Ground-state conditions on ⟨ZZ⟩ for the transverse-field Ising ferromagnet on the columnar dimer square lattice, J = (−1, −0.8, −0.5), h = 0.8

Spins 1/2 with Pauli matrices X, Y, Z sit on the infinite columnar dimer square lattice. Its 2D cell has two sites (A1, A2), and A2(−1,0) is A2 shifted by (−1,0) cells. Each cell's four bonds form three symmetry classes:
class 1, J₁ = −1: A1–A2 (making dimers)
class 2, J₂ = −0.8: A1–A2(−1,0) (making dimers)
class 3, J₃ = −0.5: A1–A1(0,1), A2–A2(0,1) (making chains)
H = Σ J ZᵢZⱼ − h Σ Xᵢ counts each bond once, with h = 0.8. Bound z₃, the mean of ⟨ZZ⟩ over the class-3 bonds, from both sides, for every periodic state that has the least energy per site, e.

Bounds and ranges are rounded outwards (lower ends down, upper ends up), and a tiny safety margin can shift even round values. Widths and percentages come from the printed numbers.

Let z₁, z₂, z₃ be the means of ⟨ZZ⟩ over each class and x that of ⟨X⟩ over the sites. Then e = −0.5 z₁ − 0.4 z₂ − 0.5 z₃ − 0.8 x. A ground state is stationary, ⟨[H, O]⟩ = 0 for any local O. It is also stable, ⟨P†[H, P]⟩ ≥ 0, as no local operator P can lower its energy (Bratteli–Kishimoto–Robinson). Both conditions are linear in the state, so they survive averaging over symmetries.

Call A1 site 0 and its neighbours A2, A2(−1,0), A1(0,1), A1(0,−1) sites 1 to 4. Then
  [H, Z₀]/2i = 0.8 Y₀
  [H, Y₀]/2i = −0.8 Z₀ + X₀Z₁ + 0.8 X₀Z₂ + 0.5 X₀Z₃ + 0.5 X₀Z₄
For P = aZ₀ + ibY₀, stability reads a²(0.8 x) + 2ab(0.8) + b²(0.8 x + z₁ + 0.8 z₂ + z₃) ≥ 0 for all real a and b. So x > 0 and, since |⟨ZZ⟩| ≤ 1, the determinant gives 0.8 x² + 2.8 x ≥ 0.8. That alone proves x ≥ 0.265.
Stationarity of Y₀Z₁, with equivalent strings merged, is
  x + 0.8 ⟨Y₀Y₁⟩ − 0.8 z₁ + 0.8 ⟨X₀Z₁Z₂⟩ + ⟨X₀Z₁Z₃⟩ = 0.

Any state bounds e from above. These repeat a unit along the given cell vectors, perhaps with commuting or disjoint gates on top, so that interval arithmetic can evaluate them on the infinite lattice.
optimized unit | repeated by | e ≤
two unentangled spins | (1,0) (0,1) | −1.5142
two spins with 4 commuting gates exp(−iθSᶻSᶻ), one a bond, in local axes | (1,0) (0,1) | −1.5151
one 16-site cluster | (2,−2) (1,3) | −1.5150
one 16-site cluster joined by four 4-site gates | (2,0) (0,4) | −1.5152

The matrix ⟨P†Q⟩ over any list of operators is positive semidefinite in every state. A ground state averaged over symmetries keeps its energy, so entries can be equated under translations and 4 point operations, and many vanish or coincide by spin symmetries and time reversal. Optimizing over the remaining entries, or moments, is a semidefinite program, whose dual certificate is verified in interval arithmetic. The list is centred on A1, with 1 included, and reach is the sum of an operator's sites' distances from the centre, in bonds. This positivity uses X, Y, Z to reach 2 (39); H's own bond strings to reach 5 (36); other Pauli strings on bonds to reach 1 (32); products of spins two steps apart to reach 2 (126). Stability uses X, Y, Z to reach 2 (39); bond strings to reach 1 (36). The equations come from those short products O of two listed operators whose commutator needs no new moment. Each row minimizes and maximizes z₃, and also e where no trial energy is assumed.
row | constraints | moments | equations | z₃ | width, of the possible 2 | e | seconds for z₃
1 | positivity, and e at most the unentangled state's | 1200 | 0 | 0.889 to 0.935 | 2.3% | ≥ −1.5162 | 2
2 | positivity, and e at most the best trial state's | 1200 | 0 | 0.897 to 0.929 | 1.6% | ≥ −1.5162 | 2
3 | positivity and stationarity, with no trial state | 1200 | 29 | −0.921 to 0.921 | 92% | −1.5159 to 1.5159 | 3
4 | row 3, and stability for P on one site | 1200 | 29 | −0.301 to 0.919 | 61% | −1.5159 to −0.8238 | 2
5 | row 3, and stability for sums of one-site operators | 1249 | 45 | −0.212 to 0.917 | 56% | −1.5159 to −0.9084 | 3
6 | row 5, with bond strings in those sums | 1451 | 111 | −0.037 to 0.916 | 48% | −1.5159 to −1.0340 | 5
7 | row 6 without stationarity | 1451 | 0 | −0.070 to 0.917 | 49% | −1.5160 to −1.0108 | 5
8 | row 6, and e at most the best trial state's | 1451 | 111 | 0.910 to 0.916 | 0.30% | ≥ −1.5159 | 6
9 | row 8 with longer lists | 3372 | 289 | 0.913 to 0.916 | 0.15% | ≥ −1.5155 | 57

Row 9 takes X, Y, Z to reach 3 (75); three-spin products to reach 2 (162) for positivity and X, Y, Z to reach 3 (75) for stability. The trial energy alone (row 2) leaves a window of 0.032, stability and stationarity alone (row 6) leave 0.953, and together (row 8) they leave 0.006. With no wavefunction at all, the conditions prove e ≤ −1.0340, which is weaker than even the unentangled state.

The rows' certificates aren't printed. Row 9 gives the best lower bound on e, and a trial state the best upper one. So −1.5155 ≤ e ≤ −1.5152. Quantum Monte Carlo on 960 sites at temperature 1/10 gives an uncertified −1.5151 ± 0.0004, which is 0.0001 above the upper bound, but within its error of it.
The result is 0.913 ≤ z₃ ≤ 0.916, from row 9. The unentangled state has 0.918, which is ruled out, and the best trial state has 0.916. Row 8 also bounds other symmetry-averaged means:
mean | proved range
z₁ | 0.912 to 0.918
z₂ | 0.911 to 0.917
x | 0.290 to 0.298
ZZ on A1–A2(0,1) (2 steps apart) | 0.909 to 0.915
ZZ on A1–A2(−1,1) (2 steps apart) | 0.909 to 0.916
ZZ on A1–A1(1,1) (3 steps apart) | 0.908 to 0.916

At other fields, row 6 needs no trial state to give:
h | z₃ | e | width of e's range, relative to its lower end
0.2 | −0.570 to 0.995 | −1.4072 to −0.4327 | 69%
0.4 | −0.306 to 0.980 | −1.4287 to −0.6481 | 55%
0.6 | −0.150 to 0.954 | −1.4648 to −0.8471 | 42%
1 | 0.057 to 0.866 | −1.5826 to −1.2169 | 23%
1.2 | 0.121 to 0.803 | −1.6657 to −1.3988 | 16%
1.6 | 0.163 to 0.633 | −1.8848 to −1.7647 | 6.4%